Moment hierarchy for the spin-1 Heisenberg model on a bond-depleted body-centred cubic lattice, J = (1, 1, 1)

Spins 1 sit on an infinite body-centred cubic lattice with 1/8 of its bonds removed. Its 3D cell has four sites (A1, A2, B1, B2), and B1(1,1,0) is B1 shifted by (1,1,0) cells. Each cell's 14 bonds form three symmetry classes:
class 1, J₁ = 1: A1–B1, A1–B1(1,1,0), A1–B2, A1–B2(−1,−1,0), A2–B1, A2–B1(1,1,0), A2–B2(0,0,1), A2–B2(−1,−1,1) (making sheets)
class 2, J₂ = 1: A1–A1(1,0,0), A1–A1(0,1,0), A2–A2(1,0,0), A2–A2(0,1,0) (making sheets)
class 3, J₃ = 1: B1–B1(0,1,0), B2–B2(1,0,0) (making chains)
H = Σ J Sᵢ·Sⱼ counts each bond once, with ħ = 1. Bound the ground-state energy per site, e.

Bounds and proved ranges are rounded outwards (lower ends down, upper ends up), and a tiny safety margin can shift even round values. Gaps and percentages come from the printed numbers.

Let c₁, c₂, c₃ be the means of ⟨S·S⟩ over each class. Then e = 2c₁ + c₂ + 0.5 c₃. Squares give a first bound. Their four-spin terms cancel by S×S = iS, and an unbonded pair is given its extreme S·S.
Let S be A1's spin, and L₁ the sum over B1, B1(1,1,0), B2, B2(−1,−1,0) and L₂ the sum over A1(1,0,0), A1(−1,0,0), A1(0,1,0), A1(0,−1,0). For U = −8.39 S − L₁ − 0.86 L₂ + iS×(L₁ + 0.86 L₂) and V = 8.39 + S·(L₁ + 0.86 L₂),
  0 ≤ U†·U + V² = 211.1763 + 47.34 S·L₁ + 41.0736 S·L₂ + 3L₁² + 5.16 L₁·L₂ + 2.2188 L₂².
On average S·L₁ = 4c₁, S·L₂ = 4c₂, L₁² ≤ 20, L₁·L₂ ≤ 16 and L₂² ≤ 20, so 189.36 c₁ + 164.2944 c₂ ≥ −398.1123.
Let S be B1's spin, and L₁ the sum over A1, A1(−1,−1,0), A2, A2(−1,−1,0) and L₃ the sum over B1(0,1,0), B1(0,−1,0). For U = −6.26 S − 0.84 L₁ − L₃ + iS×(0.84 L₁ + L₃) and V = 6.26 + S·(0.84 L₁ + L₃),
  0 ≤ U†·U + V² = 117.5628 + 29.4336 S·L₁ + 34.56 S·L₃ + 2.1168 L₁² + 5.04 L₁·L₃ + 3L₃².
On average S·L₁ = 4c₁, S·L₃ = 2c₃, L₁² ≤ 20, L₁·L₃ ≤ 8 and L₃² ≤ 6, so 117.7344 c₁ + 69.12 c₃ ≥ −218.2188.
Multiplying by 0.006087 and 0.007198 and adding gives e ≥ −3.99405 + R, with the remainder R = −0.00009 c₁ − 0.00007 c₂ + 0.00248 c₃ (rounded away from zero). Since c₁ ≤ 1, c₂ ≤ 1 and c₃ ≥ −2, R ≥ −0.00512. So e ≥ −3.9992.

Any state bounds e from above. These repeat a unit along the given cell vectors, perhaps with commuting or disjoint gates on top, so that interval arithmetic can evaluate them on the infinite lattice.
optimized unit | repeated by | e ≤
eight unentangled spins | (1,1,0) (1,−1,0) (0,0,1) | −3.5 + 10⁻⁶
eight spins with 28 commuting gates exp(−iθSᶻSᶻ), one a bond, in local axes | (1,1,0) (1,−1,0) (0,0,1) | −3.7557
one 10-site and one 6-site cluster | (2,2,0) (1,1,−1) (1,−1,0) | −3.6181
one 10-site and one 6-site cluster joined by four 3-site and two 2-site gates | (2,2,0) (1,1,−1) (1,−1,0) | −3.6728

The matrix ⟨P†Q⟩ over any list of operators is positive semidefinite in every state. A ground state averaged over symmetries keeps its energy, so entries can be equated under translations and 8 point operations, and many vanish or coincide by spin symmetries and time reversal. Optimizing over the remaining entries, or moments, is a semidefinite program, whose dual certificate is verified in interval arithmetic. Lists are centred on A1 and B1, with 1 included, and reach is the sum of an operator's sites' distances from the centre, in bonds. For example, with A1, B1, A1(1,0,0) as sites 0 to 2, the matrix's real part, summed over components, includes
P \ Q | S₀ | S₁ | S₂ | iS₀×S₁ | iS₀×S₂
S₀ | 2 | c₁ | c₂ | −c₁ | −c₂
S₁ | c₁ | 2 | ⟨S₁·S₂⟩ | c₁ | 0
S₂ | c₂ | ⟨S₁·S₂⟩ | 2 | 0 | c₂
iS₀×S₁ | −c₁ | c₁ | 0 | 4 − c₁ − ⟨(S₀·S₁)²⟩ | 2⟨S₁·S₂⟩ − Re⟨(S₀·S₁)(S₀·S₂)⟩
iS₀×S₂ | −c₂ | 0 | c₂ | 2⟨S₁·S₂⟩ − Re⟨(S₀·S₁)(S₀·S₂)⟩ | 4 − c₂ − ⟨(S₀·S₂)²⟩

rung | operators added (how many at each centre) | moments | e ≥ | relative gap to −3.7557 | uncertified c₁, c₂, c₃ | seconds
1 | Sᵢ to reach 1 (9+7) | 15 | −7.0001 | 86% | −2.000, −2.000, −2.000 | <0.1
2 | Sᵢ to reach 3 (91+81) | 208 | −7.0001 | 86% | −2.000, −2.000, −2.000 | 0.1
3 | Sᵢ·Sⱼ on bonds to reach 1 (8+6) | 227 | −7.0001 | 86% | −2.000, −2.000, −2.000 | 0.1
4 | Sᵢ×Sⱼ on bonds to reach 1 (8+6) | 227 | −3.9972 | 6.4% | −1.144, −1.119, −1.180 | 0.2
5 | rank-2 SᵢSⱼ on bonds to reach 1 (8+6) | 227 | −3.9972 | 6.4% | −1.144, −1.119, −1.180 | 0.2
6 | products of spins two steps apart to reach 2 (162+111) | 1259 | −3.8434 | 2.3% | −1.100, −1.072, −1.141 | 2
7 | Sᵢ to reach 4 (189+175); Sᵢ·Sⱼ on bonds to reach 3 (56+44); Sᵢ×Sⱼ on bonds to reach 3 (56+44) | 3643 | −3.8288 | 1.9% | −1.097, −1.068, −1.135 | 24
Rank 2 is the symmetric traceless part of the tensor product, and pairs two steps apart get all three products. The levels of an eight-arm star require 4c₁ + 4c₂ ≥ −9, but rungs 1, 2, 3, 4 and 5 have −16.000, −16.000, −16.000, −9.052 and −9.052. Rung 6 has −8.688.

Starting from rung 6's −3.8434, each group of operators is either dropped or extended by one shell, and the extensions' gains were used to choose rung 7:
operators | e ≥ if dropped | next reach (how many) | moments | e ≥ if extended
Sᵢ | −5.1730 | 4 (189+175) | 1498 | −3.8302
Sᵢ·Sⱼ on bonds | −3.9223 | 3 (56+44) | 2032 | −3.8434
Sᵢ×Sⱼ on bonds | −3.9223 | 3 (56+44) | 2747 | −3.8387
rank-2 SᵢSⱼ on bonds | −3.8434 | not run | – | –
products of spins two steps apart | −3.9972 | not run | – | –
Dropping Sᵢ costs most, 1.3296 or 1516% of that rung's gap. Of the extensions that were run, that of Sᵢ gains most, 0.0132 or 15% of that rung's gap. Adding Sᵢ×Sⱼ on bonds gained 3.0029 at first, but only 0.0789 of that is lost by dropping them now.

Rung 7 raises the −3.9992 worked out above to −3.8288, with a separate certificate that isn't printed. So −3.8288 ≤ e ≤ −3.7557, which is 0.2557 to 0.3288 below the unentangled state's −3.5. Quantum Monte Carlo on 1600 sites at temperature 1/20 gives an uncertified −3.7931 ± 0.0006, 49% of the way from the lower bound to the upper. Minimizing and maximizing a mean under rung 6 and e ≤ −3.7557 bounds it too.
symmetry-averaged mean | rung 7, uncertified | best trial state | proved range
c₁ | −1.097 | −1.075 | −1.164 to −0.987
c₂ | −1.068 | −1.054 | −1.152 to −0.926
c₃ | −1.135 | −1.104 | −1.292 to −0.903
S·S on A1–B1(1,0,0) (2 steps) | 0.949 | not run | 0.835 to 0.997
S·S on A1–A1(1,1,0) (2 steps) | 0.954 | not run | ≥ 0.775
S·S on A1–A2(1,0,0) (3 steps) | −0.926 | not run | −1.155 to −0.596
S·S on A1–A2(0,1,0) (3 steps) | −0.929 | not run | not run
S·S on A1–A2(1,−1,0) (4 steps) | 0.932 | not run | not run

At other values of the spin S, rung 6 and a state with commuting gates, its repeating unit and angles chosen afresh for each row, give these bounds, beside the rung's uncertified means, all divided by S²:
S | e/S² ≥ | e/S² ≤ | relative gap | c₁ | c₂ | c₃ | S·S on A1–B1(1,0,0)
1/2 | −4.2248 | −4.0282 | 4.9% | −1.21 | −1.15 | −1.31 | 0.90
3/2 | −3.7242 | −3.6685 | 1.5% | −1.07 | −1.05 | −1.09 | 0.97
2 | −3.6663 | −3.6257 | 1.1% | −1.05 | −1.04 | −1.07 | 0.98
5/2 | −3.6322 | −3.6002 | 0.89% | −1.04 | −1.03 | −1.05 | 0.98
3 | −3.6097 | −3.5833 | 0.74% | −1.03 | −1.02 | −1.04 | 0.98